Is there a gap in a qutrit chain with the moves 10 ↔ 20 and 11 ↔ 22?

Each site of an infinite chain has the states |0⟩, |1⟩, |2⟩, and H = Σhᵢ, where hᵢ acts on 2 consecutive sites as P₁ + P₂ + P₃, with orthogonal projectors on
P₁: |10⟩ − |20⟩
P₂: 3|11⟩ + 2|22⟩
P₃: the span of |01⟩, |02⟩, |21⟩
Bound Δ, the infimum of the positive spectrum over all finite defects and domain walls between zero-energy states.

All bounds are rounded outwards (lower ones down, upper ones up). The percentage width comes from the printed bounds, as does the percentage after “at least”, which is rounded down.

The moves conserve the count N(1) + N(2). Up to period 3, the repeating pattern on which no term acts is 0.

Upper bounds. H maps a finite defect in such patterns only to other shapes and positions of it, and any positive level among these is at least Δ. A search of hundreds of defects for low levels gave these examples:
- …000 101 000…, …000 201 000…, …000 102 000… and …000 202 000… form a closed class, which stays in place. On it 2H = [[6,−1,−1,0], [−1,6,0,−1], [−1,0,6,−1], [0,−1,−1,6]]. Here the lowest level is 2.
- …000 11 000…, …000 22 000…, …000 12 000… and …000 21 000… form a closed class, which stays in place. On it 26H = [[57,12,−13,0], [12,47,0,−13], [−13,0,39,0], [0,−13,0,65]]. Here the lowest level is at most 1.119, a root of 52x⁴ − 416x³ + 1196x² − 1456x + 633.
- …000 1 000… and …000 2 000… form a closed class, which stays in place. On it 2H = [[3,−1], [−1,3]]. Here the lowest level is 1.

On 3 sites, h₁+h₂ splits the strings on which it acts into connected classes:
001 (and 4 more with this spectrum): 1
010 020 (and 3 more with this spectrum): [[3,−1], [−1,3]]/2, eigenvalues 1, 2
021: 2
100 200: [[1,−1], [−1,1]]/2, eigenvalues 0, 1
110 120 210 220: [[31,−13,0,12], [−13,13,0,0], [0,0,39,−13], [12,0,−13,21]]/26, characteristic polynomial 52x⁴ − 208x³ + 260x² − 104x + 9, eigenvalues 0.118, 0.528, 1.47, 1.88
111 122 221 (and 1 more with this spectrum): [[18,6,6], [6,4,0], [6,0,17]]/13, characteristic polynomial (x − 1)(169x² − 338x + 36), eigenvalues (13 − √133)/13, 1, (13 + √133)/13

A short certificate, checked exactly, is M = 0.35{h₂,h₃} + 0.65{h₃,h₄} + 0.7{h₁,h₃} + 0.3{h₂,h₄} + {h₁,h₄} + ΣᵢΣ_P aᵢ(P) Pᵢ ≥ 0, where h = ΣP:
projector | a₁, a₂, a₃, a₄ | 1 − Σa
P₁ | 0.01, 0.02, 0.3, 0.24 | 0.43
P₂ | 0.1, 0.1, 0, 0.37 | 0.43
P₃ | 0.02, 0.2, 0.34, 0.01 | 0.43
The anticommutators have total weight 1 at each distance up to 3, as in H², and farther terms commute and have products ≥ 0. So the translates of M add up to at most H² − 0.43H, and Δ ≥ 0.43.

Lower bounds. Let εₘ be the least nonzero level of m consecutive terms with open ends. Terms more than 1 apart commute, so their products are ≥ 0, and ‖h‖ ≤ 1. Squaring the block and adding its translates, as Knabe did, then gives Δ ≥ (mεₘ − 1)/(m − 1), which no length below makes positive. Gosset and Mozgunov's weights j(m + 1 − j) on the terms give (75/77)(ε₈ − 1/15) at m = 8. More flexibly, a semidefinite program makes Σᵢⱼhᵢhⱼ/(m − |i − j|) − γΣhᵢ/m + Y⊗1 − 1⊗Y ≥ 0 on the block, where Y acts on the excited states of m − 1 terms, within each class of strings that they connect. Over all translates Y cancels and only distant products are missing, so H² ≥ γH and Δ ≥ γ.
m | largest matrix | εₘ ≥ | in the class of | Gosset–Mozgunov | unknowns in Y | γ | seconds
2 | 4 | 0.1128 | 111 | none | 5 | fails (≈ −0.77) | 0.02
3 | 8 | 0.1183 | 1100 | none | 41 | 0.578 | 0.1
4 | 16 | 0.1183 | 11000 | none | 185 | 0.869 | 0.3
5 | 32 | 0.1183 | 110000 | none | 842 | 0.999999 | 0.7
6 | 64 | 0.1183 | 1100000 | 0.0115 | – | not run | 0.3
7 | 128 | 0.1183 | 11000000 | 0.0349 | – | not run | 0.6
8 | 256 | 0.1183 | 110000000 | 0.0502 | – | not run | 2

What mattered at m = 5. Each version of that inequality is limited by a worst block state (uncertified), whose products at distance 0, 1, … add up to about the best γ, in units of its energy. With Y = 0 it has 50, 50, ≈0, ≈0, ≈0% of its energy on successive terms, whereas Y forces equal shares.
version | % of its energy in the leading parts of h | products by distance | γ
Y = 0 | P₁: 50, P₂: 25, P₃: 25 | 1.000, −1.102, ≈0, ≈0, ≈0 | none
no products beyond distance 1 | P₃: 66, P₂: 34 | 1.000, −0.551 | 0.448
full | P₃: 100 | 1.000, ≈0, ≈0, ≈0, ≈0 | 0.999999

So 0.999999 ≤ Δ ≤ 1, a width of under 0.001% of the upper bound. The level ε₈ ≤ 0.1184, with 50, 50, ≈0, ≈0, ≈0, ≈0, ≈0, ≈0% of its energy on successive terms, lies at least 88% below Δ: the ends put it inside the bulk gap.